3-state Potts model on the three-layer fcc(111) film, with J₁, J₁′, J₁″ and J₂

The infinite three-layer fcc(111) film consists of the integer points (x, y, z) with x − y ≡ z mod 3 and z = 0, 2 (type A) or 1 (type B), with metric R² = x² + xy + y² + 2z². Each site has one of 3 colours s, and H = Σ J δ(sᵢ, sⱼ), counting each pair once, with couplings labelled by symmetry class.

class | R² | example | pairs per site
1 | 3 | (0,0,0) to (1,1,0), A–A | 2
1′ | 3 | (0,0,0) to (1,0,1), A–B | 2
1″ | 3 | (1,0,1) to (0,2,1), B–B | 1
2 | 6 | (0,0,0) to (0,2,1), A–B | 2

Bound the ground-state energy per site, E₀, for (J₁, J₁′, J₁″, J₂) = (−8, −9, 7, 5), (3, −1, 1, 1) and (3, 1, 1, 2).

With spatial averages P = ⟨δ(sᵢ, sⱼ)⟩, the energy per site is E = 2J₁P₁ + 2J₁′P₁′ + J₁″P₁″ + 2J₂P₂. An inequality that holds in every state of a small cluster can be averaged over all the cluster's symmetry images. That makes it a linear constraint on these moments in any configuration, periodic or not. Below, a, b, c, … are the values on a cluster's sites, in order, and brackets give the classes of their pairs. Each step adds a constraint that the last optimum violates, and minimizes E again. The steps were picked from a wider search, with the final certificate known.

For (−8, −9, 7, 5), E = −16P₁ − 18P₁′ + 7P₁″ + 10P₂. Term by term, E ≥ −34 at the moments (P₁, P₁′, P₁″, P₂) = (1, 1, 0, 0).
On the right triangle a (0,0,0), b (1,1,0), c (0,2,1) [ab in class 1; bc in 1′; ac in 2], weights 1, −1, 1 give ⟨Σ N²⟩ = 3 − 2P₁ − 2P₁′ + 2P₂ ≥ 1, or L₁ = 1 − P₁ − P₁′ + P₂ ≥ 0. Here N is the total weight of the sites of one colour, and 3 integers with a given sum have the least Σ N² when as equal as possible. It was −1 at the last optimum; now linear programming gives E ≥ −24 at (1, 1, 0, 1).
On the equilateral triangle a (0,0,0), b (0,−1,1), c (1,0,1) [ab, ac in 1′; bc in 1″], weights −1, 1, 1 give ⟨Σ N²⟩ = 3 − 4P₁′ + 2P₁″ ≥ 1, or L₂ = 1 − 2P₁′ + P₁″ ≥ 0. It was −1; now E ≥ −20 at (1, 1/2, 0, 1/2).
On the tetrahedron a (0,0,0), b (1,0,1), c (−1,1,1), d (0,2,1) [ab, ac in 1′; bc, bd, cd in 1″; ad in 2], weights −1, 1, 1, 1 give ⟨Σ N²⟩ = 4 − 4P₁′ + 6P₁″ − 2P₂ ≥ 1+1, or L₃ = 1 − 2P₁′ + 3P₁″ − P₂ ≥ 0. It was −1/2; now E ≥ −19 at (1, 2/3, 1/3, 2/3).
The certificate is E + 19 = 12L₁ + L₂ + 2L₃ + 4(1 − P₁), in which no term is negative. From above, a search of periodic cells suggests colour 1 where 3x + z ≡ 1 mod 9; otherwise colour 2 (9-site cell). Per cell 18 of 18, 12 of 18, 3 of 9 and 12 of 18 pairs are alike, which matches the optimum, so E₀ = −19.
Relative to the ordering energy (a uniformly random configuration’s energy minus this one’s), −17/3 + 19 = 40/3, the gap went 113%, 38%, 7.5%, 0, and dropping one constraint reopens it to 60% (L₁), 2.5% (L₂) or 7.5% (L₃). In this structure (0,2,1) and its periodic copies can each change at no cost, and no two share a term, so the residual entropy is at least (1/9) ln 2 per site.

For (3, −1, 1, 1), E = 6P₁ − 2P₁′ + P₁″ + 2P₂. With L₁ to L₃, E ≥ −1 at (0, 1, 1, 0).
On (0,0,0), (1,1,0), (1,0,1) [ab in 1; ac, bc in 1′], weights 1, 1, −1 give ⟨Σ N²⟩ = 3 + 2P₁ − 4P₁′ ≥ 1, or L₄ = 1 + P₁ − 2P₁′ ≥ 0. It was −1, but (0, 1/2, 0, 0) still reaches −1.
On the regular tetrahedron a (2,−1,0), b (0,0,0), c (1,1,0), d (1,0,1) [ab, ac, bc in 1; ad, bd, cd in 1′], weights 1, 1, 1, −1 give ⟨Σ N²⟩ = 4 + 6P₁ − 6P₁′ ≥ 1+1, or L₅ = 1 + 3P₁ − 3P₁′ ≥ 0. It was −1/2; now E ≥ −2/3 at (0, 1/3, 0, 0).
On the square a (0,0,0), b (1,1,0), c (−1,1,1), d (0,2,1) [ab in 1; ac, bd in 1′; cd in 1″; ad, bc in 2], unit weights give ⟨Σ N²⟩ = 4 + 2P₁ + 4P₁′ + 2P₁″ + 4P₂ ≥ 4+1+1, or L₆ = −1 + P₁ + 2P₁′ + P₁″ + 2P₂ ≥ 0. It was −1/3; now E ≥ −1/3 at (0, 1/3, 0, 1/6).
On the tetrahedron a (0,0,0), b (1,1,0), c (−1,2,0), d (1,0,1) [ab, ac, bc in 1; ad, bd in 1′; cd in 2], unit weights give ⟨Σ N²⟩ = 4 + 6P₁ + 4P₁′ + 2P₂ ≥ 4+1+1, or L₇ = −1 + 3P₁ + 2P₁′ + P₂ ≥ 0. It was −1/6; now E ≥ −2/7 at (1/21, 8/21, 0, 2/21).
On the regular tetrahedron a (0,0,0), b (0,−1,1), c (1,0,1), d (−1,1,1) [ab, ac, ad in 1′; bc, bd, cd in 1″], weights −1, 1, 1, 1 give ⟨Σ N²⟩ = 4 − 6P₁′ + 6P₁″ ≥ 1+1, or L₈ = 1 − 3P₁′ + 3P₁″ ≥ 0. It was −1/7; now E ≥ −5/18 at (1/18, 7/18, 1/18, 1/18).
On a (0,0,0), b (1,1,0), c (−1,2,0), d (1,0,1), e (0,2,1) [ab, ac, bc in 1; ad, bd, be, ce in 1′; de in 1″; ae, cd in 2], unit weights give ⟨Σ N²⟩ = 5 + 6P₁ + 8P₁′ + 2P₁″ + 4P₂ ≥ 4+4+1, or L₉ = −2 + 3P₁ + 4P₁′ + P₁″ + 2P₂ ≥ 0. It was −1/9; now E ≥ −1/4 at (1/12, 5/12, 1/12, 0).
On a (2,−1,0), b (0,0,0), c (3,0,0), d (1,1,0), e (−1,2,0), f (2,2,0), g (0,3,0), k (1,0,1), l (2,1,1), m (0,2,1), with [ab] for δ(a, b), add these lines, whose means follow the arrows:
  2([ab] + [ac] + [ad] + [bd] + [be] + [cd] + [cf] + [de] + [df] + [dg] + [eg] + [fg]) → 24P₁
  [dk] + [dl] + [dm] → 3P₁′
  [kl] + [km] + [lm] → 3P₁″
  2([al] + [bm] + [ck] + [ek] + [fm] + [gl]) → 12P₂
Over 3¹⁰ states the least sum is 5, so L₁₀ = −5 + 24P₁ + 3P₁′ + 3P₁″ + 12P₂ ≥ 0. It was −3/2; now E ≥ 0 at (0, 1/3, 0, 1/3).
The certificate is E = (2/3)L₅ + (1/6)L₈ + (1/6)L₁₀. Take colour 1 where 3x + z ≡ 0, 1, 2 mod 9; colour 2 for 4, 6, 8; otherwise colour 3 (9-site cell). Per cell 0 of 18, 6 of 18, 0 of 9 and 6 of 18 pairs are alike, which matches the optimum, so E₀ = 0.
Relative to the ordering energy, 7/3, the gap went 43%, 43%, 29%, 14%, 12%, 12%, 11%, 0, and dropping one constraint reopens it to 14% (L₅), 3.2% (L₈) or 11% (L₁₀). For general couplings the multipliers are (2J₁ − 4J₂)/3 on L₅, (9J₂ − 4J₁ − 4J₁′)/6 on L₈, J₂/6 on L₁₀ and 2J₁ + 2J₁′ + J₁″ − 5J₂ on P₁″. Varying J₁″ alone, the proof holds for J₁″ ≥ 1.

For (3, 1, 1, 2), E = 6P₁ + 2P₁′ + P₁″ + 4P₂. With L₁ to L₁₀, E ≥ 83/48 at (7/48, 17/48, 7/48, 0).
On the sites of L₁₀, add:
  5([ac] + [ad] + [bd] + [be] + [cd] + [de] + [df] + [dg] + [fg]) + 4([ab] + [cf] + [eg]) → 57P₁
  3([dk] + [dl] + [dm]) + [ak] + [bk] + [cl] + [em] + [fl] + [gm] → 15P₁′
  2([kl] + [km] + [lm]) → 6P₁″
  6([al] + [bm] + [ck] + [ek] + [fm] + [gl]) → 36P₂
Over 3¹⁰ states the least sum is 15, so L₁₁ = −5 + 19P₁ + 5P₁′ + 2P₁″ + 12P₂ ≥ 0. It was −1/6; now E ≥ 169/96 at (13/96, 35/96, 5/96, 1/24).
On a (2,−1,0), b (0,0,0), c (1,1,0), d (2,−2,1), e (0,−1,1), f (3,−1,1), g (1,0,1), k (−1,1,1), l (2,1,1), m (0,2,1), add:
  2([ab] + [ac] + [bc]) → 6P₁
  3([ag] + [bg] + [cg]) + [ad] + [af] + [be] + [bk] + [cl] + [cm] → 15P₁′
  5([de] + [dg] + [eg] + [fg] + [fl] + [gk] + [gl] + [gm] + [km]) + 4([df] + [ek] + [lm]) → 57P₁″
  6([ae] + [al] + [bd] + [bm] + [cf] + [ck]) → 36P₂
Over 3¹⁰ states the least sum is 15, so L₁₂ = −5 + 2P₁ + 5P₁′ + 19P₁″ + 12P₂ ≥ 0. It was −17/12; now E ≥ 57/32 at (5/32, 11/32, 5/32, 0).
On the sites of L₁₀, add:
  5([ac] + [ad] + [bd] + [be] + [cd] + [de] + [df] + [dg] + [fg]) + 3([ab] + [cf] + [eg]) → 54P₁
  4([dk] + [dl] + [dm]) + 2([ak] + [bk] + [cl] + [em] + [fl] + [gm]) → 24P₁′
  2([kl] + [km] + [lm]) → 6P₁″
  6([al] + [bm] + [ck] + [ek] + [fm] + [gl]) → 36P₂
Over 3¹⁰ states the least sum is 18, so L₁₃ = −3 + 9P₁ + 4P₁′ + P₁″ + 6P₂ ≥ 0. It was −1/16; now E ≥ 43/24 at (1/8, 3/8, 1/8, 1/24).
The certificate is E − 43/24 = (1/48)L₁₀ + (23/136)L₁₁ + (5/272)L₁₂ + (1/4)L₁₃. Take colour 1 at (−1,−1,0), (0,0,0), (4,1,0), (2,2,0), (1,0,1), (5,1,1), (−3,2,1), (1,3,1), (0,−2,2), (5,0,2), (0,1,2), (2,3,2); colour 2 at (0,−3,0), (3,0,0), (5,2,0), (0,3,0), (4,0,1), (−1,1,1), (0,2,1), (4,3,1), (0,−5,2), (−1,0,2), (3,1,2), (1,2,2); otherwise colour 3, with periods (−2,4,0), (9,0,0) (36-site cell). Per cell 12 of 72, 24 of 72, 6 of 36 and 0 of 72 pairs are alike, and the moments are (1/6, 1/3, 1/6, 0), so 43/24 ≤ E₀ ≤ 11/6. The gap, (1/48)·(1/2) + (23/136)·(1/6) + (5/272)·(1/6) = 1/24, comes from L₁₀ = 1/2, L₁₁ = 1/6 and L₁₂ = 1/6. The search did not close it.
Relative to the ordering energy, 13/3 − 11/6 = 5/2, the gap went 4.2%, 2.9%, 2.1%, 1.7%, and dropping one constraint widens it to 1.9% (L₁₀), 2.0% (L₁₁), 2.9% (L₁₂) or 2.1% (L₁₃). The simpler choice of colour 1 where 3x + 3y + z ≡ 0, 5, 9, 14 mod 18; colour 2 for 1, 3, 7, 11, 13, 15, 17; otherwise colour 3 (18-site cell) has moments (1/9, 4/9, 1/3, 0), so the certificate's nonzero terms are L₁₂ = 34/9 and L₁₃ = 1/9, and it lies (5/272)·(34/9) + (1/4)·(1/9) = 7/72 above the lower bound.

The searches whose results were kept took 2 s.